The saturation field of the spin-1 Heisenberg zigzag ladder with unequal legs

Each cell n ∈ ℤ has spins aₙ and bₙ of length 1 (ħ = 1), and

H = H₀ − h Sᶻ_total, with H₀ = Σₙ [aₙ·bₙ + bₙ·aₙ₊₁ + 0.75 aₙ·aₙ₊₁ + 0.5 bₙ·bₙ₊₁].

Bracket h_sat, the least h at which the polarized state is a ground state.

Upper bounds are rounded up.

The polarized state has ⟨H₀⟩ = 2 × 1 + 0.75 × 1 + 0.5 × 1 = 3.25 per cell. A magnon (one spin lowered by a step) of momentum k costs an eigenvalue of h + T, where the Hermitian matrix T has

T_aa = −3.5 + 1.5 cos k, T_bb = −3 + cos k, T_ab = 1 + e^(−ik).

With u = cos k, det(h + T) = h² + 2.5uh − 6.5h + 1.5u² − 10u + 8.5. This is h(h − 4) at k = 0 and (h − 5)(h − 4) at k = π. Over all k, the largest root in h occurs at k ≈ 0.828π. Below it a magnon lowers the energy, so h_sat ≥ h₁ = 22 − 12√2 ≈ 5.029437.

For each spin let ν = s − Sᶻ and β = S⁺/√(2s). Then, summing the quadratic form over sites, H = const + β†(h + T)β + V, with

V = Σₙ [ν(aₙ)ν(bₙ) + ν(bₙ)ν(aₙ₊₁) + 0.75 ν(aₙ)ν(aₙ₊₁) + 0.5 ν(bₙ)ν(bₙ₊₁) + (h − 3.5) ν(aₙ)(ν(aₙ) − 1)/2 + (h − 3) ν(bₙ)(ν(bₙ) − 1)/2].

Every part is nonnegative at h₁, so h_sat = h₁ exactly.

For comparison, H is the sum of the translates of

K = (1/2) (a₁·b₁ + a₂·b₂ + b₁·b₂) + b₁·a₂ + (3/4) a₁·a₂ − h[(1/2) (aᶻ₁ + aᶻ₂ + bᶻ₁ + bᶻ₂)],

whose polarized state lies below all its states with 1, 2, 3 and 4 magnons beyond h ≈ 6.343, 5.385, 3.999 and 2.999 respectively (no larger number needs more than the highest of these), so h_sat ≤ 6.343. Adding to K the best terms that cancel between translates gives 5.02944.

With coupling g on bₙ·bₙ₊₁, the cluster a₁…b₃ confirms each h₁ as h_sat to 0.00001:

g | h₁ | reached at
−0.5 | 5 | k = π
0.25 | 5 | k = π
0.75 | 16/3 | cos k = −7/9
1 | 6 | k = π
1.5 | 8 | k = π
2 | 10 | k = π